Deep tunnelling of CD₃ in 1-chloropropane

The CD₃ group of 1-chloropropane (SMILES CCCCl), with the dihedral Cl–C–C–C near 65°, turns about its C–C bond. In cm⁻¹, on 2π-periodic functions,

H = −2.8 d²/dφ² + V, V = 1023(1 − cos 3φ)/2 − (1 − cos 6φ)/2.

V was fitted to MP2/def2-TZVP energies along a relaxed scan, and F = 2.8 comes from the reduced moment of inertia; the rounded numbers define H.

The ground state, of energy E₀, has period 2π/3. The lowest level whose state gains a phase exp(2πi/3) over that angle lies higher by δ. Bound δ without subtracting two energies. All claims are about this model, not about experiment.

Bounds on E₀, δ and the integrals M and R are rounded outwards (lower ones down, upper ones up), but the tabulated q± and ψ± to the nearest. Ratios, percentages and bounds on δ come from the printed numbers.

Put θ = 3φ, let ψ be the ground state, and write M = ∫ψ² dθ and R = ∫ψ⁻² dθ over one period. Write the other state as fψ, with f(θ + 2π) = exp(2πi/3)f(θ). Then δ = min 25.2∫ψ²|f′|²/∫ψ²|f|². Over any period f changes by √3|f|, so by Cauchy–Schwarz 3|f|² ≤ R∫ψ²|f′|², and δ ≥ 75.6/(MR). Since 4·1 < 1023, V rises all the way from θ = 0 to π, and ψ falls. Now try f = 1 + (exp(2πi/3) − 1)t, with t(θ) = R⁻¹∫₀^θ ψ⁻². It has |f|² = 1 − 3t(1 − t), and ψ²t ≤ θ/R up to π, so ∫ψ²|f|² ≥ M − 3π²/R and δ ≤ 75.6/(MR − 3π²).

A rough E₀ is enough. With c = cos θ, exp(3.05c) has local energy 276.077 − 434.64c + 235.423c² ≥ 75.4, which is Barta's lower bound. The state cos^12(θ/2) has ⟨c⟩ = 12/13 and energy 25.2·12²/92 + 1023/26 − 25/(13·14) ≈ 39.44 + 39.35 − 0.14. So 75.4 ≤ E₀ ≤ 78.7.

Start at the barrier top with ψ = 1, ψ′ = 0, and follow ψ″ = qψ, q = (V − E₀)/25.2, into the well. By Sturm's comparison a larger q makes ψ larger. On 6 steps of 30°, use q₊ = (max V − 75.4)/25.2 or q₋ = (min V − 78.7)/25.2, with values of ψ± at each step's end:

θ | V | q₋ | q₊ | ψ₋ | ψ₊
180° to 150° | 1023.0 to 954.2 | 34.74 | 37.60 | 11.0 | 12.4
150° to 120° | 954.2 to 766.5 | 27.29 | 34.87 | 180 | 278
120° to 90° | 766.5 to 510.5 | 17.13 | 27.42 | 1770 | 4590
90° to 60° | 510.5 to 255.0 | 6.996 | 17.27 | 8970 | 45700
60° to 30° | 255.0 to 68.3 | −0.4136 | 7.127 | 21000 | 233000
30° to 0° | 68.3 to 0.0 | −3.123 | −0.2826 | held | 555000

The first entries are cosh(5.894π/6) and cosh(6.132π/6). ψ₋ is held constant from the step on which it would turn down, since the true ψ keeps rising. Integrating exactly, M ≤ 2∫ψ₊² ≤ 1.93×10¹¹ and R ≤ 2∫ψ₋⁻² ≤ 0.340, which already proves δ ≥ 1.15×10⁻⁹ cm⁻¹. The table refines the steps, and its starred rows use 78.532 ≤ E₀ ≤ 78.534, from 13 plane waves and a Schur complement.

steps | M | R | δ | upper/lower | time
6 | [7.41×10⁸, 1.93×10¹¹] | [0.326, 0.340] | [1.15×10⁻⁹, 3.13×10⁻⁷] | 270 | 1 ms
20 | [6.23×10⁹, 3.45×10¹⁰] | [0.3264, 0.3285] | [6.67×10⁻⁹, 3.72×10⁻⁸] | 5.6 | 2 ms
100 | [1.20×10¹⁰, 1.84×10¹⁰] | [0.32664, 0.32746] | [1.25×10⁻⁸, 1.93×10⁻⁸] | 1.54 | 7 ms
500 | [1.37×10¹⁰, 1.62×10¹⁰] | [0.32672, 0.32735] | [1.42×10⁻⁸, 1.69×10⁻⁸] | 1.19 | 40 ms
2500 | [1.41×10¹⁰, 1.58×10¹⁰] | [0.32674, 0.32733] | [1.46×10⁻⁸, 1.65×10⁻⁸] | 1.13 | 200 ms
2500* | [1.417×10¹⁰, 1.436×10¹⁰] | [0.3272859, 0.3272956] | [1.608×10⁻⁸, 1.631×10⁻⁸] | 1.014 | 200 ms
20000* | [1.4253×10¹⁰, 1.4278×10¹⁰] | [0.3272899, 0.3272916] | [1.6177×10⁻⁸, 1.6207×10⁻⁸] | 1.0019 | 1.5 s

At 2500 steps the rough E₀ accounts for 89% of ln(upper/lower). In the end E₀ is known to 0.002 cm⁻¹ and δ to 3.0×10⁻¹¹, or 0.19% of itself; subtraction would need both levels to 13 digits (uncertified, it gives 1.6192×10⁻⁸). Half a tunnelling period of the CD₃ group in 1-chloropropane is about 0.0010 s. Mathieu's deep-well formula 151.2·√(2/π)·s^(3/4)·exp(−4√s), with s = 1023/25.2 ≈ 40.5952 and the term −1(1 − cos 6φ)/2 ignored, gives 1.66×10⁻⁸, or 1.03 times the lower bound.

Gaps and ratios use the printed bounds unless stated. Intermediate decimals and uncertified values are each rounded from full precision. The final bounds are the row with 20000 steps, and the worked staircase is the first row.